Ground-state phase diagram of the Ising model on the ruby lattice

The infinite ruby lattice has sites (−1,−1), (2,−1), (1,1), (3,1), (−1,2), (1,3), repeated with periods (5,0) and (0,5), with metric R² = x² + xy + y². Each site has a spin σ = ±1, and H = Σ J σᵢσⱼ, counting each pair once, with couplings labelled by symmetry class.

class | R² | example | pairs per site
1 | 3 | (2,−1) to (1,1) | 1
2 | 4 | (1,1) to (3,1) | 1
3 | 7 | (4,−1) to (1,1) | 1
4 | 9 | (−2,1) to (1,1) | 1

Bound the ground-state energy per site, E₀, for all real J₁, J₂, J₃ and J₄.

With spatial averages C = ⟨σᵢσⱼ⟩, the energy per site is E = J₁C₁ + J₂C₂ + J₃C₃ + J₄C₄. An inequality that holds in every state of a small cluster can be averaged over all the cluster's symmetry images. That makes it a linear constraint on these moments in any configuration, periodic or not. Below, a, b, c, … are the values on a cluster's sites, in order, and brackets give the classes of their pairs.

On the triangle a (−2,1), b (1,1), c (−1,2) [ac, bc in class 1; ab in 4], ⟨(a+b−c)²⟩ = 3 − 4C₁ + 2C₄ ≥ 1, as the sum is odd, so L₁ = 1 − 2C₁ + C₄ ≥ 0.
On the right triangle a (2,−1), b (1,1), c (3,1) [ab in 1; bc in 2; ac in 3], (a−b+c)² ≥ 1 gives L₂ = 1 − C₁ − C₂ + C₃ ≥ 0.
On the sites of L₂, (b+c−a)² ≥ 1 gives L₃ = 1 − C₁ + C₂ − C₃ ≥ 0.
On (1,−2), (−2,1), (1,1) [all pairs in class 4], (a+b+c)² ≥ 1 gives L₄ = 1 + 3C₄ ≥ 0.
On (1,1), (3,1), (1,3) [all pairs in class 2], (a+b+c)² ≥ 1 gives L₅ = 1 + 3C₂ ≥ 0.
On the sites of L₂, (a+b−c)² ≥ 1 gives L₆ = 1 + C₁ − C₂ − C₃ ≥ 0.
On the sites of L₂, (a+b+c)² ≥ 1 gives L₇ = 1 + C₁ + C₂ + C₃ ≥ 0.
On the sites of L₁, (a+b+c)² ≥ 1 gives L₈ = 1 + 2C₁ + C₄ ≥ 0.
On a (1,3), b (3,1), c (2,−1), d (−1,2) [ab in 2; bc, da in 3; cd in 4], one of a = b, b = c, c ≠ d, d = a must fail. Their failure rates obey (1 − C₂)/2 + 2(1 − C₃)/2 + (1 + C₄)/2 ≥ 1, or L₉ = 2 − C₂ − 2C₃ + C₄ ≥ 0.
On the sites of L₉, one of a = b, b ≠ c, c ≠ d, d ≠ a must fail. Their failure rates obey (1 − C₂)/2 + 2(1 + C₃)/2 + (1 + C₄)/2 ≥ 1, or L₁₀ = 2 − C₂ + 2C₃ + C₄ ≥ 0.
On a (1,3), b (−1,2), c (2,−1), d (3,1) [da in 2; ab, cd in 3; bc in 4], one of a = b, b = c, c = d, d ≠ a must fail. Their failure rates obey 2(1 − C₃)/2 + (1 − C₄)/2 + (1 + C₂)/2 ≥ 1, or L₁₁ = 2 + C₂ − 2C₃ − C₄ ≥ 0.
On a (2,−1), b (−1,2), c (1,3), d (3,1) [cd in 2; bc, da in 3; ab in 4], one of a = b, b ≠ c, c ≠ d, d ≠ a must fail. Their failure rates obey (1 − C₄)/2 + 2(1 + C₃)/2 + (1 + C₂)/2 ≥ 1, or L₁₂ = 2 + C₂ + 2C₃ − C₄ ≥ 0.
On (2,−1), (3,1), (−1,2) [ab in 3; ac in 4; bc in a further class 6, with R² = 13], (b+c−a)² ≥ 1 gives 1 − C₃ − C₄ + C₆ ≥ 0. On a (2,−1), b (4,−1), c (1,1), d (3,1), e (1,3) [ac, bd in 1; ab, cd, ce, de in 2; ad, bc in 3; ae, be in 6], ⟨(c+d+e−a−b)²⟩ = 5 − 4C₁ + 8C₂ − 4C₃ − 4C₆ ≥ 1, so 1 − C₁ + 2C₂ − C₃ − C₆ ≥ 0. Adding these two cancels C₆ and leaves L₁₃ = 2 − C₁ + 2C₂ − 2C₃ − C₄ ≥ 0.
On (2,−1), (3,1), (−1,2) [ab in 3; ac in 4; bc in 6], (a+b−c)² ≥ 1 gives 1 + C₃ − C₄ − C₆ ≥ 0. On a (2,−1), b (4,−1), c (1,1), d (3,1), e (1,3) [ac, bd in 1; ab, cd, ce, de in 2; ad, bc in 3; ae, be in 6], ⟨(a+b+c+d+e)²⟩ = 5 + 4C₁ + 8C₂ + 4C₃ + 4C₆ ≥ 1, so 1 + C₁ + 2C₂ + C₃ + C₆ ≥ 0. Adding these two cancels C₆ and leaves L₁₄ = 2 + C₁ + 2C₂ + 2C₃ − C₄ ≥ 0.
On a (2,−1), b (4,−1), c (1,1), d (3,1), e (−1,2), f (4,2), g (1,3), k (−1,4), l (2,4), add these lines, whose means follow the arrows:
  −(ac + bd + ce + df + gk + gl) → −6C₁
  ab + ek + fl → 3C₂
  −(ad + bc + ck + dl + eg + fg) → −6C₃
  ae + bf + kl → 3C₄
Over 2⁹ states the least sum is −6, so L₁₅ = 2 − 2C₁ + C₂ − 2C₃ + C₄ ≥ 0.
On the sites of L₁₅, add:
  ac + bd + ce + df + gk + gl → 6C₁
  ab + ek + fl → 3C₂
  ad + bc + ck + dl + eg + fg → 6C₃
  ae + bf + kl → 3C₄
Over 2⁹ states the least sum is −6, so L₁₆ = 2 + 2C₁ + C₂ + 2C₃ + C₄ ≥ 0.

These, with the obvious 1 − C₄ ≥ 0, enclose a polytope with 14 vertices. As E is linear, its least value at a vertex bounds E₀ from below.

vertex | k with Lₖ = 0 | C₁ | C₂ | C₃ | C₄ | E
I | 1, 2, 3, 6, 9, 11, 13, 15 | 1 | 1 | 1 | 1 | J₁ + J₂ + J₃ + J₄
II | 1, 2, 4, 5, 7, 10, 12, 14, 16 | 1/3 | −1/3 | −1 | −1/3 | (J₁ − J₂ − 3J₃ − J₄)/3
III | 3, 4, 5, 6, 8, 9, 11, 13, 15 | −1/3 | −1/3 | 1 | −1/3 | (3J₃ − J₁ − J₂ − J₄)/3
IV | 2, 6, 7, 8, 10, 12, 14, 16 | −1 | 1 | −1 | 1 | J₂ + J₄ − J₁ − J₃
V | 1, 2, 3, 5, 12, 13 | 1 | −1/3 | −1/3 | 1 | (3J₁ − J₂ − J₃ + 3J₄)/3
VI | 1, 2, 4, 6, 9 | 1/3 | 1 | 1/3 | −1/3 | (J₁ + 3J₂ + J₃ − J₄)/3
VII | 1, 4, 9, 15 | 1/3 | 1/3 | 2/3 | −1/3 | (J₁ + J₂ + 2J₃ − J₄)/3
VIII | 1, 3, 4, 5, 15 | 1/3 | −1/3 | 1/3 | −1/3 | (J₁ − J₂ + J₃ − J₄)/3
IX | 2, 4, 6, 8, 10 | −1/3 | 1 | −1/3 | −1/3 | (3J₂ − J₁ − J₃ − J₄)/3
X | 4, 8, 10, 16 | −1/3 | 1/3 | −2/3 | −1/3 | (J₂ − J₁ − 2J₃ − J₄)/3
XI | 4, 5, 7, 8, 16 | −1/3 | −1/3 | −1/3 | −1/3 | (−J₁ − J₂ − J₃ − J₄)/3
XII | 5, 6, 7, 8, 11, 14 | −1 | −1/3 | 1/3 | 1 | (J₃ + 3J₄ − 3J₁ − J₂)/3
XIII | 5, 12, 14 | 1/3 | −1/3 | −1/3 | 1 | (J₁ − J₂ − J₃ + 3J₄)/3
XIV | 5, 11, 13 | −1/3 | −1/3 | 1/3 | 1 | (J₃ + 3J₄ − J₁ − J₂)/3

Periodic structures realize these:
I: σ = +1 everywhere.
II: σ = −1 only where y ≡ 3, 4 mod 5 (6-site cell).
III: σ = −1 only where x + y ≡ 2, 3 mod 5 (6-site cell).
IV: σ = −1 only where x ≡ 1, 3 mod 5 (6-site cell).
V: σ = −1 only where y ≡ 1, 2, 8, 9 mod 10 (12-site cell).
VI: σ = −1 only where y ≡ 1, 2, 3, 4 mod 10 (12-site cell).
VII: σ = +1 only where 4x − y ≡ 1, 4 mod 10 (12-site cell).
VIII: σ = +1 only where 2x + y ≡ 2, 3 mod 10 (12-site cell).
IX: σ = −1 only where y ≡ 0 mod 2 (12-site cell).
X: σ = −1 only where 4x − y ≡ 1, 3, 8, 9 mod 10 (12-site cell).
XI: σ = −1 only at (1,−2), (−1,−1), (1,1), (1,3), (2,4), (3,6), with periods (5,0), (−5,10) (12-site cell).
XII: σ = −1 only where y ≡ 1, 4, 7, 8 mod 10 (12-site cell).
XIII: σ = −1 only where 4x − y ≡ 1, 3, 6, 9, 12, 13 mod 15 (18-site cell).
XIV: σ = −1 only where 4x − y ≡ 1, 2, 13, 14 mod 15 (18-site cell).

As all 14 are realized, the bound is always exact. A realized vertex is a ground state wherever no adjacent vertex (in brackets) is lower, for example:
XII: 3J₁ + 2J₂ + J₃ ≥ 0 (I), J₁ ≥ J₃ + J₄ (II), J₁ + J₃ ≥ 2J₄ (III), J₂ ≥ J₃ (IV), J₁ ≥ J₃ + 2J₄ (XI), 2J₁ ≥ J₃ (XIII), J₁ ≥ 0 (XIV).
XIII: J₃ + 2J₄ ≤ 0 (II), 2J₂ ≥ 2J₁ + J₃ (IV), J₁ ≥ 0 (V), J₃ ≥ 2J₁ (XII).
XIV: 2J₁ + 2J₂ + J₃ ≥ 0 (I), J₃ ≥ 2J₄ (III), 2J₁ ≥ J₃ (V), J₁ ≤ 0 (XII).

The last table starts from the box in which each moment has its own range, and admits the Lₖ by cluster size. It counts the region's vertices and those that a structure realizes. The searches whose results were kept took 0.8 s.

inequalities | vertices | realized | relative volume
none | 16 | 2 | 8.24
up to 3 sites | 14 | 10 | 1.12
up to 4 sites | 14 | 10 | 1.04
up to 5 sites | 14 | 12 | 1.01
up to 9 sites | 14 | 14 | 1.00